Γ₈⊗(e + t₂) Jahn–Teller model: bounds on ⟨N⟩

An electronic quartet is coupled to five degenerate vibrations aᵢ through Hermitian 4×4 matrices with ΓᵢΓₖ + ΓₖΓᵢ = 2δᵢₖ. Their number of quanta, N = Σaᵢ†aᵢ, has no cut-off, and in units of one quantum
H = N + 0.2ΣᵢΓᵢ(aᵢ + aᵢ†).
Enclose ⟨N⟩ in the lowest of the states that H connects to a state of one quantum that ΣΓᵢaᵢ annihilates.

Bounds are rounded outwards (lower ones down, upper ones up), and pivots are rounded down. Widths come from the printed numbers.

With A = ΣΓᵢaᵢ, anticommutation gives AA† + A†A = 2N + 5. So repeated A† generates a chain from N = 1, along which A†A takes the values 0, 7, 2, 9, 4, …. In this chain d(n) = ⟨n|H|n⟩ and β(n) = ⟨n−1|H|n⟩², counting sites from 0.
d(2j) = 2j + 1, β(2j) = 0.04(2j).
d(2j+1) = 2j + 2, β(2j+1) = 0.04(2j+7).
Thus d = 1, 2, 3, 4, 5, 6, 7, 8, … and β = 0, 0.28, 0.08, 0.36, 0.16, 0.44, 0.24, 0.52, ….

The lowest state is a trial state for H + εN, whose lowest level therefore obeys E(ε) ≤ E(0) + ε⟨N⟩. So E(0) is needed from above, and E(±ε) from below. The state ψ = (100, −44, 6, −1) has Σψ² = 11973 and Σdψ² = 10000 + 3872 + 108 + 4 = 13984, and the links subtract 2(4400√0.28 + 264√0.08 + 6√0.36) ≥ 4813, so ⟨H⟩ ≤ (13984 − 4813)/11973 ≤ 0.766. Its own value of N, (10000 + 3872 + 108 + 4)/11973 ≈ 1.17, is no bound.

For ε = 0.05, d(2j) = 2.1j + 1.05 and d(2j+1) = 2.1j + 2.1. For any weight q > 0, a link can lower the energy by at most qψ(n)² + (β/q)ψ(n−1)², by a completed square. So H ≥ diag R, with R(n) = d(n) − q(n) − β(n+1)/q(n+1) and q(0) = 0. The weights q(2j) = 0.8(2j) and q(2j+1) = 0.32(2j+7) give
R(2j) = 2.1j + 1.05 − 0.8(2j) − 0.125 = 0.5j + 0.925,
R(2j+1) = 2.1j + 2.1 − 0.32(2j+7) − 0.05 = 1.46j − 0.19.
Beyond site 3, R(n) ≥ R(4) = 1.925 ≥ x = 0.824, so there the pivots of H − x, eliminated inwards by p(n) = d(n) − x − β(n+1)/p(n+1), are at least q(n). From q(4) = 3.2, rounding down:
p(3): 3.376 − 0.16/3.2 → 3.326
p(2): 2.326 − 0.36/3.326 → 2.2177
p(1): 1.276 − 0.08/2.2177 → 1.2399
p(0): 0.226 − 0.28/1.2399 → 0.0001
All are positive, so E(0.05) ≥ 0.824.

For ε = −0.05, d(2j) = 1.9j + 0.95 and d(2j+1) = 1.9j + 1.9. The same q gives R(2j) = 0.3j + 0.825 and R(2j+1) = 1.26j − 0.39. Beyond site 3, R(n) ≥ R(4) = 1.425 ≥ x = 0.7071, and from q(4) = 3.2:
p(3): 3.0929 − 0.16/3.2 → 3.0429
p(2): 2.1429 − 0.36/3.0429 → 2.0245
p(1): 1.1929 − 0.08/2.0245 → 1.1533
p(0): 0.2429 − 0.28/1.1533 → 0.0001
So E(−0.05) ≥ 0.7071.

Hence ⟨N⟩ ≥ (0.824 − 0.766)/0.05 = 1.16 and ⟨N⟩ ≤ (0.766 − 0.7071)/0.05 = 1.178. With more digits in the energies, and ⟨N⟩ ≈ 1.17 as the scale:
last site kept | ε | lower | upper | width/⟨N⟩
1 | ±0.1 | 1.07 | 1.26 | 0.16
1 | ±0.01 | 0.35 | 1.98 | 1.4
1 | ±0.001 | −6.9 | 9.3 | 14
3 | ±0.1 | 1.159 | 1.181 | 0.019
3 | ±0.01 | 1.1676 | 1.1709 | 0.0028
3 | ±0.001 | 1.164 | 1.175 | 0.0094
5 | ±0.1 | 1.159 | 1.181 | 0.019
5 | ±0.01 | 1.1681 | 1.1704 | 0.0020
5 | ±0.001 | 1.16913 | 1.16936 | 2.0e-4

The curvature −E″(0) ≈ 0.21 adds about 0.21|ε| to the width at small ε, while errors in the energies are divided by |ε|. From the row with last site 5 and ε = ±0.001, 1.16913 ≤ ⟨N⟩ ≤ 1.16936.